Choosing moments to bound the energy of a ring of 16 sites in the attractive Hubbard model

The 16 sites have one orbital each, and the 16 bonds are 1–2–…–16 and 1–16. The Hamiltonian is H = −t Σ hᵢⱼ + U Σ nᵢ↑nᵢ↓, where hᵢⱼ = Σσ (c†ᵢσ cⱼσ + h.c.) hops along a bond. Here t = 1 and U = −4, so energies are in units of t.

E₀ is the lowest energy of this finite lattice model with 14 electrons. Which of 11 families of constraints raise a lower bound on it most cheaply?

Bounds are rounded outwards (lower ones down, upper ones up), and in the table of candidates, shares between 1.5% and 2% are rounded down. Unless stated otherwise, gaps and percentages come from the printed numbers.

The one-electron levels are ±2, ±1.848 (twice), ±1.414 (twice), ±0.765 (twice) and 0 (twice), so 14 free electrons close a shell below a gap of 0.765, at a total of −20.11. With the interaction, the best determinant found gives E₀ ≤ −34.748, and a matrix-product state of bond dimension 200 gives E₀ ≤ −37.009. Their difference, 2.261, serves as the correlation energy.

A ground state makes the matrix ⟨A†B⟩ positive semidefinite for A, B in any list of operators, and has ⟨A†(Σnᵢ − 14)⟩ = 0, so the least ⟨H⟩ under these conditions is a lower bound. The first list has 1, cᵢσ, nᵢ, nᵢ↑nᵢ↓, cᵢ↑cᵢ↓, the spins Sᵢ and their adjoints. Averaging over spin rotations and the 32 permutations of the sites that preserve H leaves 50 unknown moments, and the bound is −48.110, which up to rounding is the free value plus U for seven pairs. No state has the optimal moments found. They make site 1 empty, single and double with probabilities p₀ = 0.563, p₁ = 0.000 and p₂ = 0.437, for which Cauchy–Schwarz limits √(⟨h₁₂⟩² + ⟨h₁,₁₆⟩²) to √(8p₁)(√p₀ + √p₂) = 0.00, yet they have √(1.257² + 1.257²) = 1.78.

At site 1 the equations of motion are
  [c₁↑, H] = −c₂↑ − c₁₆↑ − 4n₁↓c₁↑,
  [n₁↓c₁↑, H] = −4n₁↓c₁↑ − (n₁↓c₂↑ − S⁻₁c₂↓ + c†₂↓c₁↑c₁↓) − (n₁↓c₁₆↑ − S⁻₁c₁₆↓ + c†₁₆↓c₁↑c₁↓).
They suggest some of these 11 candidates, each taken together with adjoints, spin-rotated images and i ↔ j:
- Hubbard operators: nᵢ↓cᵢ↑ on the 16 sites
- bond hops: c†ᵢσ cⱼσ′ on the 16 bonds
- bond pairs: cᵢσ cⱼσ′ on the 16 bonds
- spin-dressed electrons: Sᶻᵢcⱼ↑ + S⁻ᵢcⱼ↓ on the 16 bonds
- charge-dressed electrons: nᵢcⱼ↑ on the 16 bonds
- pair-dressed holes: c†ⱼ↓cᵢ↑cᵢ↓ on the 16 bonds
- spin-3/2 operators: S⁺ᵢcⱼ↓ on the 16 bonds
- spin twists: Sᵢ×Sⱼ on the 16 bonds
- distant pair dressings: c†ₖ↓cᵢ↑cᵢ↓ on the 16 pairs i, k two bonds apart
- distant pairs: cᵢσ cₖσ′ on the 16 pairs i, k two bonds apart
- four-site density matrices: ρ ⪰ 0 on the 16 connected sets of four

Each round tries every candidate left. The table gives the share of the remaining gap that it closes, and in brackets the moments that it adds. Of those that close at least 2% and a third of the round's largest share, the best per added moment is kept. A row ends when its family is kept. We stop after six rounds. Figures for sets whose bounds aren't printed use unrounded values.

candidate | round 1 | round 2 | round 3 | round 4 | round 5 | round 6
Hubbard operators | 87% (16)
bond hops | 85% (53) | 0% (52) | 2% (50) | 1% (49) | 3% (47) | 1.7% (46)
bond pairs | 0% (24) | 0% (23) | 0% (22) | 1% (21) | <0.1% (20) | 1% (19)
spin-dressed electrons | 53% (39) | 17% (51) | 21% (77) | 22% (103)
charge-dressed electrons | 0% (39) | 22% (51)
pair-dressed holes | 0% (38) | 9% (51) | 39% (77)
spin-3/2 operators | 0% (27) | 0% (25) | 0% (24) | 0% (24) | 2% (20) | 1% (20)
spin twists | 0% (8) | 0% (8) | 0% (8) | 0% (8) | 0% (8) | 0% (8)
distant pair dressings | 0% (38) | 8% (51) | 17% (80) | 16% (102) | 21% (127)
distant pairs | 0% (25) | 0% (24) | 0% (24) | 0% (22) | 0% (22) | 0% (20)
four-site density matrices | 90% (452) | 55% (446) | 49% (432) | 32% (414) | 41% (392) | 31% (379)

round | added | moments | largest block | seconds for the kept set | E₀ ≥ | gap/correlation energy
1 | Hubbard operators | 66 | 8 | 0.05 | −38.493 | 66%
2 | charge-dressed electrons | 117 | 16 | 0.1 | −38.160 | 51%
3 | pair-dressed holes | 194 | 24 | 0.3 | −37.715 | 31%
4 | spin-dressed electrons | 297 | 32 | 0.9 | −37.562 | 24%
5 | distant pair dressings | 424 | 40 | 1.2 | −37.446 | 19%
6 | four-site density matrices | 803 | 40 | 2.3 | −37.309 | 13%

The pair-dressed holes work together with the charge-dressed electrons: they raise the bound by 0.132 in round 2, but by 0.445 in round 3. Once the Hubbard operators are in, the gain from four-site density matrices falls from 10.020 to 0.818. Leaving one family out of the final set multiplies its gap by 1.73 (Hubbard operators), 1.41 (charge-dressed electrons), 1.39 (pair-dressed holes), 1.49 (spin-dressed electrons), 1.08 (distant pair dressings) and 1.46 (four-site density matrices).

Here are some uncertified moments of the optima found, beside the symmetry-averaged trial state's. Spin correlations are left out where the energy needn't fix them yet.

moment | round 1 | round 2 | round 6 | trial state
⟨n₁↑n₁↓⟩ | 0.348 | 0.344 | 0.339 | 0.339
⟨h₁₂⟩ | 1.016 | 1.007 | 0.976 | 0.959
⟨S₁·S₂⟩ | – | – | −0.064 | −0.064

With the multipliers checked in interval arithmetic, the families kept give −37.309 ≤ E₀ ≤ −37.009. For other values of U, here is the bracket with the first list and Hubbard operators, and the share of it that one more family closes.

U | −8 | −2 | 1 | 2 | 4 | 8 | 16
E₀ ≤ | −61.137 | −27.311 | −17.283 | −14.966 | −11.661 | −8.428 | −6.286
E₀ ≥ | −62.546 | −28.114 | −17.554 | −15.774 | −13.480 | −11.178 | −9.458
bond hops | 0% | 0% | 0% | 1% | 2% | 0% | 0%
bond pairs | 0% | 0% | 0% | 0% | 0% | 0% | 0%
spin-dressed electrons | 15% | 19% | 42% | 48% | 49% | 50% | 52%
charge-dressed electrons | 25% | 20% | 15% | 14% | 15% | 23% | 39%
pair-dressed holes | 12% | 6% | 2% | 1% | 1% | 1% | 1%
spin-3/2 operators | 0% | 0% | 0% | 0% | 0% | 0% | 0%
spin twists | 0% | 0% | 0% | 0% | 0% | 0% | 0%
distant pair dressings | 5% | 11% | 12% | 9% | 6% | 3% | 2%
distant pairs | 0% | 0% | 0% | 0% | 0% | 0% | 0%
four-site density matrices | 73% | 38% | 28% | 51% | 67% | 81% | 90%